Electrons at fillings 1/6, 2/7 and 3/7 of graphene's N = 1 Landau level, between two metal gates

Spin-polarized electrons on the infinite plane are confined to graphene's N = 1 Landau level, with ν particles per flux quantum. Lengths are in magnetic lengths ℓ, and energies in e²/ℓ. Metal planes lie at distance 4 on both sides. The pair potential is v(r) = Σⱼ (−1)ʲ/√(r² + 64j²), summed over all integers j, with transform v̂(k) = 2π tanh(4k)/k. The level's form factor is F = 1 − (1/4)x, with x = k². We bound ε, the least interaction energy per particle less the uniform mean field, in this projected model.

Bounds are rounded outwards: lower ones and their terms down, and upper ones (the trial states' energies) up. Gaps and percentages come from the printed numbers.

The guiding centres Rⱼ have a structure factor s = ⟨|Σⱼ exp(ik·Rⱼ)|²⟩/N ≥ 0, averaged over angles and without the mean density's peak. Write x = k² and [f] = ∫s f exp(−x/2) dx. A particle has on average aₘ = 2ν − 2(−1)ᵐ + [Lₘ] ≥ 0 partners of relative angular momentum m, with Laguerre's Lₘ(x). The statistics make aₘ = 0 for even m. With U = (1 − (1/4)x)² v̂/(4π), ε = ε₀ + [U]/2, where ε₀ = −½∫U exp(−x/2) dx = −0.34743, rounded down. Since s ≥ 0, any W ≤ U has [W] ≤ [U]. A certificate is a W whose moment the constraints bound from below. Interval arithmetic proves each inequality for all x > 0.

Those are the pair constraints. For three-fermion operators O, ⟨O†O + OO†⟩ ≥ 0 gives matrix conditions on the same unknowns. T2 is for a pair with odd m and a hole with angular momentum j about it, up to some m + j. Its diagonal is aₘ/4 + [ψ] ≥ 1, where ψ = 2(i!/(i + l)!) xˡ Lᵢ⁽ˡ⁾(x)² exp(−x/2), i = min(m, j) and l = |m − j|. T1 is for three particles, up to some total angular momentum, and starts with 3a₁ + a₃ ≥ 16 − 16/(3ν).

ν = 1/6.
W = 0.296L₀ + 0.144L₁ + 0.063L₂ + 0.016L₃ = 0.519 − 0.318x + 0.111x²/2 − 0.016x³/6 ≤ U

x | 0.5 | 1 | 1.6 | 4 | 7.4 | 10 | 15
U | 0.5376 | 0.2811 | 0.1423 | 0 | 0.1328 | 0.3558 | 0.9763
W | 0.3735 | 0.2538 | 0.1414 | −0.0357 | 0.1244 | 0.2223 | −0.7635

So [W] = 0.398 − 1.038ν + 0.144a₁ + 0.016a₃, and ε ≥ −0.34743 + 0.11250 = −0.23493.

ν = 2/7.
W = 0.2721L₀ + 0.124L₁ + 0.0568L₂ + 0.0136L₃ + 0.003L₄ + 0.0004L₅ = 0.4699 − 0.2924x + 0.1196x²/2 − 0.0296x³/6 + 0.005x⁴/24 − 0.0004x⁵/120 ≤ U

x | 0.5 | 1 | 2.2 | 4 | 7.8 | 10 | 15 | 20.1
U | 0.5376 | 0.2811 | 0.0683 | 0 | 0.1616 | 0.3558 | 0.9763 | 1.807
W | 0.3380 | 0.2326 | 0.0682 | −0.0087 | 0.1612 | 0.3426 | 0.9045 | 1.760

So [W] = 0.3878 − 0.9398ν + 0.124a₁ + 0.0136a₃ + 0.0004a₅, and ε ≥ −0.34743 + 0.05964 = −0.28779.

ν = 3/7.
W = 0.2227L₀ + 0.0962L₁ + 0.0428L₂ + 0.009L₃ = 0.3707 − 0.2088x + 0.0698x²/2 − 0.009x³/6 ≤ U

x | 0.5 | 1 | 2 | 2.9 | 4 | 6.4 | 10 | 15
U | 0.5376 | 0.2811 | 0.0884 | 0.0222 | 0 | 0.0712 | 0.3558 | 0.9763
W | 0.2748 | 0.1953 | 0.0807 | 0.0221 | −0.0021 | 0.0707 | 0.2727 | 0.0287

So [W] ≥ 0.03485 + 0.0692a₁ + 0.009(3a₁ + a₃ − 32/9), and ε ≥ −0.34743 + 0.01742 = −0.33001.

Upper bounds come from Hartree–Fock states. Uniform occupation gives νε₀, and each density wave adds its direct energy less its exchange. Laughlin's 1/p state has aₘ = 0 for m < p, so its energy is at most the largest that the constraints then allow. Each crystal starts as named and is iterated towards self-consistency, which changes its pattern where marked.

State | ν = 1/6 | ν = 2/7 | ν = 3/7
uniform occupation | −0.0579 | −0.0992 | −0.1488
stripes | −0.1693 (period 5.2) | −0.2214 (period 4.4) | −0.2579 (period 4.1)
triangular Wigner crystal | −0.2048 | −0.2546 | −0.2749
triangular crystal of 2-particle bubbles | −0.1903 (relaxed to a honeycomb) | −0.1934 | −0.2544
Laughlin fluid | −0.0622 (1/5 with quasiholes) | −0.0911 (1/3 with quasiholes) | –
triangular crystal of 3-particle bubbles | – | −0.1311 | −0.2246
domains of Laughlin's 1/3 and 2/3 | – | – | −0.1163

Optimized lower bounds follow, first from the pair constraints up to a given m, and last with one group of them left out.

Constraints | ν = 1/6 | ν = 2/7 | ν = 3/7 | Time
s ≥ 0 alone | −0.3475 | −0.3475 | −0.3475 | –
m ≤ 1 | −0.3044 | −0.3283 | −0.3451 | 0.03 s
m ≤ 3 | −0.2334 | −0.2892 | −0.3366 | 0.04 s
m ≤ 5 | −0.2202 | −0.2878 | −0.3329 | 0.05 s
m ≤ 7 | −0.2167 | −0.2871 | −0.3328 | 0.05 s
m ≤ 11 | −0.2161 | −0.2868 | −0.3320 | 0.08 s
m ≤ 15 | −0.2160 | −0.2866 | −0.3319 | 0.1 s
m ≤ 19 | −0.2159 | −0.2865 | −0.3319 | 0.1 s
pairs and T1 to 15 | −0.2159 | −0.2865 | −0.3279 | 0.2 s
pairs and T2 to 4 | −0.2159 | −0.2865 | −0.3315 | 0.1 s
pairs and T2 to 10 | −0.2158 | −0.2806 | −0.3148 | 0.3 s
pairs and T1 to 15 and T2 to 16 | −0.2155 | −0.2780 | −0.3132 | 1.2 s
m ≤ 19 without the statistics' zeros | −0.2159 | −0.2873 | −0.3349 | –
m ≤ 19 without aₘ ≥ 0 | −0.3401 | −0.3411 | −0.3424 | –

With gaps relative to the best trial state's gain over uniform occupation:
At ν = 1/6, −0.2155 ≤ ε ≤ −0.2048 (7.3%); T1 and T2 close 3.6% of the gap that pairs leave.
At ν = 2/7, −0.2780 ≤ ε ≤ −0.2546 (15%); T1 and T2 close 27% of the gap that pairs leave.
At ν = 3/7, −0.3132 ≤ ε ≤ −0.2749 (30%); T1 and T2 close 33% of the gap that pairs leave.

The first amplitudes at the relaxations' optima are uncertified, and 0 means under 0.0005.

m | 1 | 3 | 5 | 7
pseudopotential Vₘ | 0.333 | 0.145 | 0.0842 | 0.0564
ν = 1/6: aₘ with pair constraints | 0 | 0 | 0 | 0
with T1 and T2 | 0 | 0 | 0 | 0
in the best trial state | 0.002 | 0.05 | 0.29 | 0.81
ν = 2/7: aₘ with pair constraints | 0 | 0 | 2.73 | 3.58
with T1 and T2 | 0 | 0.55 | 2.54 | 1.19
in the best trial state | 0.13 | 0.90 | 1.81 | 1.74
ν = 3/7: aₘ with pair constraints | 0 | 2.89 | 3.65 | 0
with T1 and T2 | 0.25 | 3.03 | 1.87 | 0.93
in the best trial state | 0.74 | 2.22 | 2.08 | 1.27